Local energies of the spin-(1, ½) Ising bond-alternating chain with single-ion anisotropy, a field along x and a staggered field along z

Each cell n ∈ ℤ has spins aₙ and bₙ of lengths 1 and ½ (ħ = 1), and

H = Σₙ [aᶻₙbᶻₙ + 0.75 bᶻₙaᶻₙ₊₁ + (aᶻₙ)² − 0.25 (aˣₙ + bˣₙ) + 0.1 aᶻₙ − 0.1 bᶻₙ].

Bound the ground-state energy per cell, e, by Barta's inequality with Jastrow functions.

Bounds are rounded outwards (lower ones down, upper ones and ⟨H⟩ up), but values after ≈ are rounded to the nearest. Gaps come from the printed bounds.

No off-diagonal element in the z basis is positive. The ground state is then nonnegative, so for any ψ > 0, e is an average of the local energy Hψ/ψ per cell over configurations, and at least its minimum. For spins of length s and z component m, put ψ = φ Π √binomial(2s, s + m). A step from m to m ± 1 then contributes s ∓ m in place of a square root. A pattern lists the sites in the order a₁, b₁, a₂, … and repeats. In patterns, +, 0 and − are m = 1, 0 and −1.

For φ = 1 the local energy is 1.55 on +↑, −0.1 on +↓, −0.425 on 0↑, −0.325 on 0↓, −0.4 on −↑ and −0.4125 on 0↑−↑, and a search of all patterns finds nothing lower than −0.425.

For φ = Πₙ u^(aᶻₙ) v^(bᶻₙ) w^((aᶻₙ)²), lowering aᶻₙ multiplies φ by u⁻¹ w^(−2aᶻₙ + 1); lowering bᶻₙ, by v⁻¹ (with the values before the move).

pattern | local energy | at u = 3/4, v = 3/2, w = 4/5
+↑ | 1.925 − 0.25u⁻¹w⁻¹ − 0.125v⁻¹ | 1.4250
+↓ | 0.275 − 0.25u⁻¹w⁻¹ − 0.125v | −0.3292
0↑ | −0.05 − 0.125(u⁻¹w + v⁻¹ + uw) | −0.3417
0↓ | 0.05 − 0.125(u⁻¹w + v + uw) | −0.3458
−↑ | −0.025 − 0.125v⁻¹ − 0.25uw⁻¹ | −0.3427
0↑0↓ | −0.125(u⁻¹w + uw) − 0.0625(v⁻¹ + v) | −0.3438

Each piece of the local energy depends on at most two consecutive spins, so a configuration is a path through overlapping words, and the lowest is a cycle. The table shows a few, including the lowest from a search of them all, the pattern 0↓, so e ≥ −83/240 ≈ −0.3458.

For φ = Πₙ u^(aᶻₙ) v^(bᶻₙ) w^((aᶻₙ)²) t^(2 (aᶻₙbᶻₙ + bᶻₙaᶻₙ₊₁)), lowering aᶻₙ multiplies φ by u⁻¹ w^(−2aᶻₙ + 1) t^(−2bᶻₙ₋₁ − 2bᶻₙ); lowering bᶻₙ, by v⁻¹ t^(−2aᶻₙ − 2aᶻₙ₊₁).

pattern | local energy | at u = 5/7, v = 7/4, w = 2/5, t = 5/7
+↑ | 1.925 − 0.25u⁻¹w⁻¹t⁻² − 0.125v⁻¹t⁻⁴ | −0.0644
+↓ | 0.275 − 0.25u⁻¹w⁻¹t² − 0.125vt⁴ | −0.2284
0↑ | −0.05 − 0.125(u⁻¹wt⁻² + v⁻¹ + uwt²) | −0.2769
0↓ | 0.05 − 0.125(u⁻¹wt² + v + uwt⁻²) | −0.2745
−↑ | −0.025 − 0.125v⁻¹t⁴ − 0.25uw⁻¹t² | −0.2714

With words of three spins, the search finds no cycle below the pattern 0↑, so e ≥ −0.2769.

A matrix-product state of bond dimension 8 gives e ≤ −0.25450. Each row below optimizes one factor for every product of z components of its type. Distances count places in the order above. The factors printed above were simplified, so a row of the same type can do better. A gap is the distance to −0.25450 as a fraction of that bound's depth below the infinite-temperature energy of 2/3.

products | factors | e ≥ | gap | some lowest patterns | ⟨H⟩ in ψ | time
one site | 3 | −0.342 | 9.5% | +↓, 0↑, 0↓ | −0.044 | 0.02 s
pairs, distance ≤ 1 | 5 | −0.273 | 2.0% | +↑, +↓, 0↑ | −0.2484 | 0.02 s
pairs, distance ≤ 2 | 7 | −0.2607 | 0.67% | 0↑, 0↓, −↑ | −0.2518 | 0.02 s
pairs, distance ≤ 3 | 9 | −0.2607 | 0.67% | 0↑, 0↓, −↑ | −0.2519 | 0.03 s
pairs, distance ≤ 4 | 11 | −0.2603 | 0.63% | 0↑, 0↓, −↓ | −0.2520 | 0.1 s
pairs, distance ≤ 5 | 13 | −0.2603 | 0.63% | 0↑, 0↓, −↓ | not computed | 0.8 s
degree ≤ 4, distance ≤ 1 | 7 | −0.271 | 1.8% | +↑, +↓, 0↑ | −0.2504 | 0.02 s
degree ≤ 4, distance ≤ 2 | 17 | −0.25546 | 0.10% | +↓, 0↑, 0↓ | −0.25445 | 0.1 s

So local energies and that state give −0.25546 ≤ e ≤ −0.25450. The lower bound comes from the optimized factors of the row “degree ≤ 4, distance ≤ 2”, by a separate certificate that is not printed. For comparison, locally translation-invariant density matrices on five spins give e ≥ −0.25464 (0.2 s), a gap of 0.00014, which is 6.9 times narrower than the 0.00096 of local energies. Altogether, with those density matrices, −0.25464 ≤ e ≤ −0.25450.